A characteristic polynomial for hard-core bosons on a square pyramid

The bonds ⟨ij⟩ are 1–2, 1–4, 1–5, 2–3, 2–5, 3–4, 3–5, 4–5. N bosons, at most one to a site, have H = Σ [V nᵢnⱼ − t(bᵢ†bⱼ + bⱼ†bᵢ)]. Enclose the lowest eigenvalue E₀ for
  (a) N = 3; t = 2 on 1–2, 1–4, 2–3, 3–4 and 1 elsewhere; V = −1 on 1–2, 1–4, 2–3, 3–4 and 3 elsewhere
  (b) N = 3; t = 1; V = 3
  (c) N = 3; t = 3; V = −4

Bounds are rounded outwards (lower ones down, upper ones up). Percentages come from the rounded numbers as printed.

(a) No off-diagonal element is positive, so by Perron–Frobenius some ground state is nonnegative and has every symmetry. Up to the site permutations (1 2 3 4) and (1 3), the amplitudes (with their weights) are ψ₁ on 11100 (4), ψ₂ on 11001 (4), ψ₃ on 10101 (2). The weight w counts the configurations that share an amplitude. H is symmetric for the squared norm Σ wψ², and ⟨H⟩ = Σ wψ(Hψ)/Σ wψ². On the amplitudes, H acts as
  (Hψ)₁ = −6ψ₁ − 2ψ₂ − ψ₃
  (Hψ)₂ = −2ψ₁ + 5ψ₂ − 4ψ₃
  (Hψ)₃ = −2ψ₁ − 8ψ₂ + 6ψ₃
The sums of the principal minors, size by size, are −6 + 5 + 6 = 5; −34 − 38 − 2 = −74; −54. So q(x) = det(x − H) = x³ − 5x² − 74x + 54.

Expand about a whole number just below the spectrum: q(−7 + u) = u³ − 26u² + 143u − 16. The roots u are real because H is Hermitian, and positive because the signs alternate. With cₖ the coefficient of uᵏ, Σ 1/u = −c₁/c₀ and Σ 1/u² = (c₁² − 2c₀c₂)/c₀², and each sum exceeds the term of the lowest root. Σ 1/u = 143/16 gives E₀ ≥ −6.8882 (Newton's step), and Σ 1/u² = (143² − 2·16·26)/16² gives E₀ ≥ −7 + 16/√19617 ≥ −6.8858. The quotient of the sums is a weighted mean of the roots, so E₀ ≤ −7 + 143·16/19617 ≤ −6.8833. The trial state ψ = (7, 2, 2) has Hψ = (−48, −12, −18) and ⟨H⟩ = (−1344 − 96 − 72)/(196 + 16 + 8) = −378/55 ≤ −6.8727.

Hence −6.8858 ≤ E₀ ≤ −6.8833, a gap of 0.051% of the upper bound's depth below the best unsymmetrized configuration (at −2). Numerically (uncertified) E₀ ≈ −6.88575, so the upper bound has 98% of the slack.

(b) Now
  (Hψ)₁ = 4ψ₁ − 2ψ₂ − ψ₃
  (Hψ)₂ = −2ψ₁ + 9ψ₂ − 2ψ₃
  (Hψ)₃ = −2ψ₁ − 4ψ₂ + 6ψ₃
The minors add to 4 + 9 + 6 = 19; 32 + 22 + 46 = 100; 126. So q(x) = x³ − 19x² + 100x − 126.

Now q(1 + u) = u³ − 16u² + 65u − 44. Σ 1/u = 65/44 gives E₀ ≥ 1.6769, and Σ 1/u² = (65² − 2·44·16)/44² gives E₀ ≥ 1 + 44/√2817 ≥ 1.8290. Their quotient gives E₀ ≤ 1 + 65·44/2817 ≤ 2.0153. The trial state ψ = (7, 4, 7) has Hψ = (13, 8, 12) and ⟨H⟩ = (364 + 128 + 168)/(196 + 64 + 98) = 330/179 ≤ 1.8436.

Hence 1.8290 ≤ E₀ ≤ 1.8436, a gap of 0.35% of the trial energy's depth below the best unsymmetrized configuration (at 6). Numerically E₀ ≈ 1.8424, so the lower bound has 92% of the slack.

(c) Now
  (Hψ)₁ = −14ψ₁ − 6ψ₂ − 3ψ₃
  (Hψ)₂ = −6ψ₁ − 12ψ₂ − 6ψ₃
  (Hψ)₃ = −6ψ₁ − 12ψ₂ − 8ψ₃
The minors add to −14 − 12 − 8 = −34; 132 + 94 + 24 = 250; −264. So q(x) = x³ + 34x² + 250x + 264.

Now q(−25 + u) = u³ − 41u² + 425u − 361. Σ 1/u = 425/361 gives E₀ ≥ −24.1506, and Σ 1/u² = (425² − 2·361·41)/361² gives E₀ ≥ −25 + 361/√151023 ≥ −24.0711. Their quotient gives E₀ ≤ −25 + 425·361/151023 ≤ −23.9840. The trial state ψ = (8, 9, 10) has Hψ = (−196, −216, −236) and ⟨H⟩ = (−6272 − 7776 − 4720)/(256 + 324 + 200) = −1564/65 ≤ −24.0615.

Hence −24.0711 ≤ E₀ ≤ −24.0615, a gap of 0.080% of the trial energy's depth below the best unsymmetrized configuration (at −12). Numerically E₀ ≈ −24.06884, so the upper bound has 76% of the slack.